Ground-state conditions on ⟨X⟩ for the transverse-field Ising antiferromagnet on the anisotropic triangular lattice, J = (1, 0.2), h = 2

Spins 1/2 with Pauli matrices X, Y, Z sit on the infinite anisotropic triangular lattice. Its 2D cell has one site (A), and A(0,1) is A shifted by (0,1) cells. Each cell's three bonds form two symmetry classes:
class 1, J₁ = 1: A–A(0,1), A–A(1,−1) (making a connected net)
class 2, J₂ = 0.2: A–A(1,0) (making chains)
H = Σ J ZᵢZⱼ − h Σ Xᵢ counts each bond once, with h = 2. Bound x, the mean of ⟨X⟩ over the sites, from both sides, for every periodic state that has the least energy per site, e.

Bounds and ranges are rounded outwards (lower ends down, upper ends up). Widths and percentages come from the printed numbers.

Let z₁, z₂ be the means of ⟨ZZ⟩ over each class and x that of ⟨X⟩ over the sites. Then e = 2z₁ + 0.2 z₂ − 2x. A ground state is stationary, ⟨[H, O]⟩ = 0 for any local O. It is also stable, ⟨P†[H, P]⟩ ≥ 0, as no local operator P can lower its energy (Bratteli–Kishimoto–Robinson). Both conditions are linear in the state, so they survive averaging over symmetries.

Call A site 0 and its neighbours A(0,1), A(0,−1), A(1,−1), A(−1,1), A(1,0), A(−1,0) sites 1 to 6. Then
  [H, Z₀]/2i = 2Y₀
  [H, Y₀]/2i = −2Z₀ − X₀Z₁ − X₀Z₂ − X₀Z₃ − X₀Z₄ − 0.2 X₀Z₅ − 0.2 X₀Z₆
For P = aZ₀ + ibY₀, stability reads a²(2x) + 2ab(2) + b²(2x − 4z₁ − 0.4 z₂) ≥ 0 for all real a and b. So x > 0 and, since |⟨ZZ⟩| ≤ 1, the determinant gives 2x² + 4.4 x ≥ 2. That alone proves x ≥ 0.386.
Stationarity of Y₀Z₁, with equivalent strings merged, is
  −x + 2⟨Y₀Y₁⟩ − 2z₁ − ⟨X₀Z₁Z₂⟩ − ⟨X₀Z₁Z₃⟩ − ⟨X₀Z₁Z₄⟩ − 0.2 ⟨X₀Z₁Z₅⟩ − 0.2 ⟨X₀Z₁Z₆⟩ = 0.

Any state bounds e from above. These repeat a unit along the given cell vectors, perhaps with commuting or disjoint gates on top, so that interval arithmetic can evaluate them on the infinite lattice.
optimized unit | repeated by | e ≤
two unentangled spins | (1,0) (1,−2) | −2.3555
two spins with 6 commuting gates exp(−iθSᶻSᶻ), one a bond, in local axes | (1,0) (1,−2) | −2.3742
one 16-site cluster | (4,−4) (2,2) | −2.3700
one 16-site cluster joined by three 4-site gates | (4,−4) (2,2) | −2.3759

The matrix ⟨P†Q⟩ over any list of operators is positive semidefinite in every state. A ground state averaged over symmetries keeps its energy, so entries can be equated under translations and 4 point operations, and many vanish or coincide by spin symmetries and time reversal. Optimizing over the remaining entries, or moments, is a semidefinite program, whose dual certificate is verified in interval arithmetic. The list is centred on A, with 1 included, and reach is the sum of an operator's sites' distances from the centre, in bonds. This positivity uses X, Y, Z to reach 2 (57); H's own bond strings to reach 3 (30); other Pauli strings on bonds to reach 2 (96); products of spins two steps apart to reach 2 (189). Stability uses X, Y, Z to reach 2 (57); bond strings to reach 1 (54). The equations come from those short products O of two listed operators whose commutator needs no new moment. Each row minimizes and maximizes x, and also e where no trial energy is assumed.
row | constraints | moments | equations | x | width, of the possible 2 | e | seconds for x
1 | positivity, and e at most the unentangled state's | 1202 | 0 | 0.470 to 0.776 | 15% | ≥ −2.3864 | 4
2 | positivity, and e at most the best trial state's | 1202 | 0 | 0.532 to 0.711 | 9.0% | ≥ −2.3864 | 4
3 | positivity and stationarity, with no trial state | 1202 | 30 | −0.864 to 0.893 | 88% | −2.3855 to 2.6651 | 3
4 | row 3, and stability for P on one site | 1202 | 30 | 0.552 to 0.893 | 17% | −2.3855 to −2.0200 | 4
5 | row 3, and stability for sums of one-site operators | 1250 | 42 | 0.565 to 0.877 | 16% | −2.3855 to −2.1407 | 5
6 | row 5, with bond strings in those sums | 1478 | 102 | 0.595 to 0.873 | 14% | −2.3854 to −2.2291 | 10
7 | row 6 without stationarity | 1478 | 0 | 0.591 to 0.883 | 15% | −2.3864 to −2.2194 | 8
8 | row 6, and e at most the best trial state's | 1478 | 102 | 0.595 to 0.655 | 3.0% | ≥ −2.3854 | 10
9 | row 8 with longer lists | 2757 | 241 | 0.596 to 0.645 | 2.5% | ≥ −2.3826 | 72

Row 9 takes three-spin products to reach 2 (405) for positivity and X, Y, Z to reach 3 (111) for stability. The trial energy alone (row 2) leaves a window of 0.179, stability and stationarity alone (row 6) leave 0.278, and together (row 8) they leave 0.06. With no wavefunction at all, the conditions prove e ≤ −2.2291, which is weaker than even the unentangled state.

The rows' certificates aren't printed. Row 9 gives the best lower bound on e, and a trial state the best upper one. So −2.3826 ≤ e ≤ −2.3759, which is 0.0204 to 0.0271 below the unentangled state's −2.3555. Diagonalizing 16 sites with periods (4,0) (2,−4) gives an uncertified −2.3806.
The result is 0.596 ≤ x ≤ 0.645, from row 9. The unentangled state has 0.556, which is ruled out, and the best trial state has 0.599. Row 8 also bounds other symmetry-averaged means:
mean | proved range
z₁ | −0.658 to −0.586
z₂ | 0.529 to 0.632
ZZ on A–A(1,1) (2 steps apart) | −0.632 to −0.505
ZZ on A–A(1,−2) (2 steps apart) | 0.553 to 0.639
ZZ on A–A(2,1) (3 steps apart) | −0.642 to −0.437
ZZ on A–A(1,2) (3 steps apart) | 0.472 to 0.644

At other fields, row 6 needs no trial state to give:
h | x | e | width of e's range, relative to its lower end
0.5 | 0.139 to 0.649 | −1.8349 to −0.8170 | 55%
1 | 0.282 to 0.732 | −1.9404 to −1.3083 | 33%
1.5 | 0.433 to 0.811 | −2.1210 to −1.7704 | 17%
2.5 | 0.766 to 0.916 | −2.7422 to −2.6927 | 1.8%
3 | 0.902 to 0.942 | −3.1781 to −3.1640 | 0.44%
4 | 0.965 to 0.969 | −4.1265 to −4.1242 | 0.056%